Ising model on the Shastry–Sutherland lattice, with J₁, J₂, J₃, W and h

The infinite Shastry–Sutherland lattice has sites (1,−2), (−2,−1), (2,1), (−1,2), repeated with periods (6,0) and (0,6), with metric R² = x² + y². Each site has a spin σ = ±1, and H = Σ J σᵢσⱼ + Σ W σᵢσⱼσₖ − Σ h σᵢ, counting each pair once, with couplings labelled by symmetry class. W acts on every image of the right triangle (1,−2), (2,1), (−1,2) (2 per site).

class | R² | example | pairs per site
1 | 8 | (4,−1) to (2,1) | 1/2
2 | 10 | (2,1) to (−1,2) | 2
3 | 20 | (−2,−1) to (2,1) | 1

Bound the ground-state energy per site, E₀, for (J₁, J₂, J₃, W, h) = (4, −2, 1, 1, 1), (4, 2, 1, 1, 5), (3, 1, −1, 1, 2), (8, 2, 1, −3, 6) and (10, 4, 1, −1, 9).

With spatial averages M = ⟨σ⟩, C = ⟨σᵢσⱼ⟩ and T = ⟨σᵢσⱼσₖ⟩, the energy per site is E = (1/2)J₁C₁ + 2J₂C₂ + J₃C₃ + 2WT − hM. An inequality that holds in every state of a small cluster can be averaged over all the cluster's symmetry images. That makes it a linear constraint on these moments in any configuration, periodic or not. Below, a, b, c, … are the values on a cluster's sites, in order, and brackets give the classes of their pairs. Each step adds a constraint that the last optimum violates, and minimizes E again. The steps were picked from a wider search, with the final certificate known.

For (4, −2, 1, 1, 1), E = −M + 2C₁ − 4C₂ + C₃ + 2T. Term by term, E ≥ −10 at the moments (M, C₁, C₂, C₃, T) = (1, −1, 1, −1, −1).
On the pair a (4,−1), b (2,1) [in class 1], L₁ = ⟨(1−a)(1−b)⟩ = 1 − 2M + C₁ ≥ 0. It was −2 at the last optimum; now linear programming gives E ≥ −9 at (0, −1, 1, −1, −1).
On the triangle a (2,1), b (−1,2), c (1,4) [bc in class 1; ab, ac in 2], ⟨(b+c−a)²⟩ = 3 + 2C₁ − 4C₂ ≥ 1, as the sum is odd, so L₂ = 1 + C₁ − 2C₂ ≥ 0. It was −2; now E ≥ −6 at (1, 1, 1, −1, −1).
On (−2,−1), (2,1) [in class 3], L₃ = ⟨(1−a)(1−b)⟩ = 1 − 2M + C₃ ≥ 0. It was −2; now E ≥ −5 at (0, −1, 0, −1, −1).
On (1,−2), (2,1), (−1,2) [ab, bc in 2; ac in 3; abc in T], L₄ = ⟨(1−a)(1+b)(1−c)⟩ = 1 − M − 2C₂ + C₃ + T ≥ 0. It was −1; now E ≥ −4 at (0, −1, 0, 0, −1).
On the square a (1,−2), b (−2,−1), c (2,1), d (−1,2), add these lines, whose means follow the arrows:
  a + b + c + d → 4M
  2(ab + ac + bd + cd) → 8C₂
  2(ad + bc) → 4C₃
  3(abc + abd + acd + bcd) → 12T
Over 2⁴ states the least sum is −4, so L₅ = 1 + M + 2C₂ + C₃ + 3T ≥ 0. It was −2; now E ≥ −10/3 at (1/3, −1/3, 1/3, 1, −1).
On (1,−2), (2,1), (−1,2) [ac in class 3; abc in T], ⟨(1−a)(1−b)(1+c) + (1+a)(1−b)(1−c)⟩ = 2 − 2M − 2C₃ + 2T, so L₆ = 1 − M − C₃ + T ≥ 0. It was −4/3; now E ≥ −16/5 at (1/5, −3/5, 1/5, 1/5, −3/5).
The certificate is E + 16/5 = (3/10)L₁ + (17/10)L₂ + (7/10)L₄ + (2/5)L₅ + (1/10)L₆, in which no term is negative. From above, a search of periodic cells suggests σ = −1 only where 4x + 3y ≡ 1, 2, 7, 10, 14, 17, 22, 23 mod 30 (20-site cell). Per cell 8 of 10, 16 of 40 and 8 of 20 pairs are antiparallel, which matches the optimum, so E₀ = −16/5.
Relative to the ordering energy (a uniformly random configuration’s energy minus this one’s), 16/5, the gap went 213%, 181%, 88%, 56%, 25%, 4.2%, 0, and dropping one constraint reopens it to 9.4% (L₁), 88% (L₂), 46% (L₄), 25% (L₅) or 4.2% (L₆). For general couplings the multipliers are (2J₁ + 4J₂ + 2J₃ − 2W + 3h)/10 on L₁, (3J₁ − 4J₂ − 2J₃ + 2W − 3h)/10 on L₂, (3J₃ + 2W + 2h − 2J₁ − 4J₂)/10 on L₄, (J₁ + 2J₂ + J₃ + 4W − h)/10 on L₅ and (6W + h − J₁ − 2J₂ − 6J₃)/10 on L₆. Varying J₂ alone, the proof holds for −11/4 ≤ J₂ ≤ −3/2. Below −11/4 the structure is beaten by σ = −1 everywhere, with moments (−1, 1, 1, 1, −1). Above −3/2 it is beaten by σ = −1 only where y ≡ 1 mod 3 (4-site cell), with moments (0, −1, 0, −1, 0).

For (4, 2, 1, 1, 5), E = −5M + 2C₁ + 4C₂ + C₃ + 2T. With L₁ to L₆, E ≥ −19/3 at (2/3, 1/3, −1, 1/3, 0).
On (2,1), (−1,2) [in class 2], L₇ = ⟨(1−a)(1−b)⟩ = 1 − 2M + C₂ ≥ 0. It was −4/3; now E ≥ −17/3 at (0, −1, −1, −1, 2/3).
On the sites of L₂, (a+b+c)² ≥ 1 gives L₈ = 1 + C₁ + 2C₂ ≥ 0. It was −2; now E ≥ −38/9 at (1/3, −1/3, −1/3, −1/3, −1/9).
On the square a (1,−2), b (−2,−1), c (2,1), d (−1,2) [ab, ac, bd, cd in 2; ad, bc in 3], ⟨(a+b+c+d−1)²⟩ = 5 − 8M + 8C₂ + 4C₃ ≥ 1, so L₉ = 1 − 2M + 2C₂ + C₃ ≥ 0. It was −2/3; now E ≥ −4 at (1/3, −1/3, −1/3, 1/3, −1/3).
The certificate is E + 4 = (3/2)L₁ + (1/2)L₅ + (1/2)L₆ + (1/2)L₈ + L₉. Take σ = −1 only where y ≡ 1, 5 mod 9 (12-site cell). Per cell 4 of 6, 16 of 24 and 4 of 12 pairs are antiparallel, which matches the optimum, so E₀ = −4.
Relative to the ordering energy, 4, the gap went 58%, 42%, 5.6%, 0, and dropping one constraint reopens it to 38% (L₁), 30% (L₅), 25% (L₈) or 5.6% (L₉). Dropping just L₆ costs nothing. The simpler choice of σ = −1 only where x − y ≡ 1 mod 3 (4-site cell) has moments (1/2, 0, 0, 0, −1/2), so the certificate's nonzero term is L₈ = 1, and it lies (1/2)·1 = 1/2 above the lower bound.

For (3, 1, −1, 1, 2), E = −2M + (3/2)C₁ + 2C₂ − C₃ + 2T. With L₁ to L₉, E ≥ −3 at (0, −1, 0, 1/2, −1/2).
The certificate is E + 3 = (1/2)L₁ + (1/4)L₅ + (5/4)L₆ + (3/4)L₈ + (1/4)(1 + C₁). Take σ = −1 only at (1,−8), (4,−7), (1,−2), (−2,−1), (−10,1), (2,1), (−7,2), (−1,2), with periods (6,6), (12,−12) (16-site cell). Per cell 8 of 8, 16 of 32 and 4 of 16 pairs are antiparallel, which matches the optimum, so E₀ = −3.
Relative to the ordering energy, 3, dropping one constraint reopens the gap to 17% (L₁), 17% (L₅), 31% (L₆) or 50% (L₈). As M = −(1/2)L₁ + (1/2)(1 + C₁), any configuration within ε of E₀ has −ε ≤ M ≤ 2ε.

For (8, 2, 1, −3, 6), E = −6M + 4C₁ + 4C₂ + C₃ − 6T. With L₁ to L₉, E ≥ −11 at (0, −1, 0, −1, 1).
On the sites of L₄, L₁₀ = ⟨(1−a)(1−b)(1−c)⟩ = 1 − 3M + 2C₂ + C₃ − T ≥ 0. It was −1; now E ≥ −10 at (0, −1, 0, 0, 1).
On the sites of L₅, add:
  −(a + b + c + d) → −4M
  2(ab + ac + bd + cd) → 8C₂
  2(ad + bc) → 4C₃
  −3(abc + abd + acd + bcd) → −12T
Over 2⁴ states the least sum is −4, so L₁₁ = 1 − M + 2C₂ + C₃ − 3T ≥ 0. It was −2; now E ≥ −7 at (0, −1, 0, 1, 2/3).
On the sites of L₆, ⟨(1−a)(1+b)(1+c) + (1+a)(1+b)(1−c)⟩ = 2 + 2M − 2C₃ − 2T, so L₁₂ = 1 + M − C₃ − T ≥ 0. It was −2/3; now E ≥ −13/2 at (0, −1, 0, 1/2, 1/2).
The certificate is E + 13/2 = (5/2)L₁ + (1/4)L₈ + (7/4)L₁₁ + (3/4)L₁₂ + (5/4)(1 + C₁). Take σ = −1 only at (4,−7), (5,−4), (1,−2), (−2,−1), (−10,1), (2,1), (−7,2), (1,4), with periods (6,6), (12,−12) (16-site cell). Per cell 8 of 8, 16 of 32 and 4 of 16 pairs are antiparallel, which matches the optimum, so E₀ = −13/2.
Relative to the ordering energy, 13/2, the gap went 69%, 54%, 7.7%, 0, and dropping one constraint reopens it to 38% (L₁), 7.7% (L₈), 54% (L₁₁) or 7.7% (L₁₂). As M = −(1/2)L₁ + (1/2)(1 + C₁), any configuration within ε of E₀ has −(1/5)ε ≤ M ≤ (2/5)ε.

For (10, 4, 1, −1, 9), E = −9M + 5C₁ + 8C₂ + C₃ − 2T. With L₁ to L₁₂, E ≥ −7 at (1/3, −1/3, −1/3, 1, 1/3).
On a (1,−2), b (4,−1), c (2,1), d (−1,2), e (1,4), add:
  −(a + c + e) − 2b → −5M
  2bc + de → 3C₁
  2ab + ac + ce → 4C₂
  −ad → −C₃
  be − bd → 0, in a further class 5, with R² = 34
  −acd → −T
Over 2⁵ states the least sum is −4, so L₁₃ = 4 − 5M + 3C₁ + 4C₂ − C₃ − T ≥ 0. It was −4/3; now E ≥ −33/5 at (1/5, −3/5, −1/5, 1/5, 1/5).
The certificate is E + 33/5 = 2L₁ + (21/10)L₈ + (11/10)L₁₀ + (1/5)L₁₁ + (3/10)L₁₃. Take σ = −1 only where 2x − y ≡ 0, 1, 3, 4 mod 10 (20-site cell). Per cell 8 of 10, 24 of 40 and 8 of 20 pairs are antiparallel, which matches the optimum, so E₀ = −33/5.
Relative to the ordering energy, 33/5, the gap went 6.1%, 0, and dropping one constraint reopens it to 16% (L₁), 21% (L₈), 6.1% (L₁₀), 6.1% (L₁₁) or 6.1% (L₁₃). For general couplings the multipliers are (J₁ − 2J₂ + 2J₃)/2 on L₁, (3J₁ + 4J₂ + 8J₃ + 6W − 3h)/10 on L₈, (4J₂ + 3J₃ + 6W + 2h − 2J₁)/10 on L₁₀, (J₁ − 2J₂ + J₃ − 8W − h)/10 on L₁₁ and (2J₂ + h − J₁ − 6J₃ − 2W)/10 on L₁₃. Varying h alone, the proof holds for 6 ≤ h ≤ 11. Below 6 the structure is beaten by σ = −1 only where y ≡ 1 mod 3 (4-site cell), with moments (0, −1, 0, −1, 0). Above 11 it is beaten by σ = −1 only where y ≡ 1, 5 mod 9 (12-site cell), with moments (1/3, −1/3, −1/3, 1/3, −1/3).

The searches whose results were kept took 0.4 s.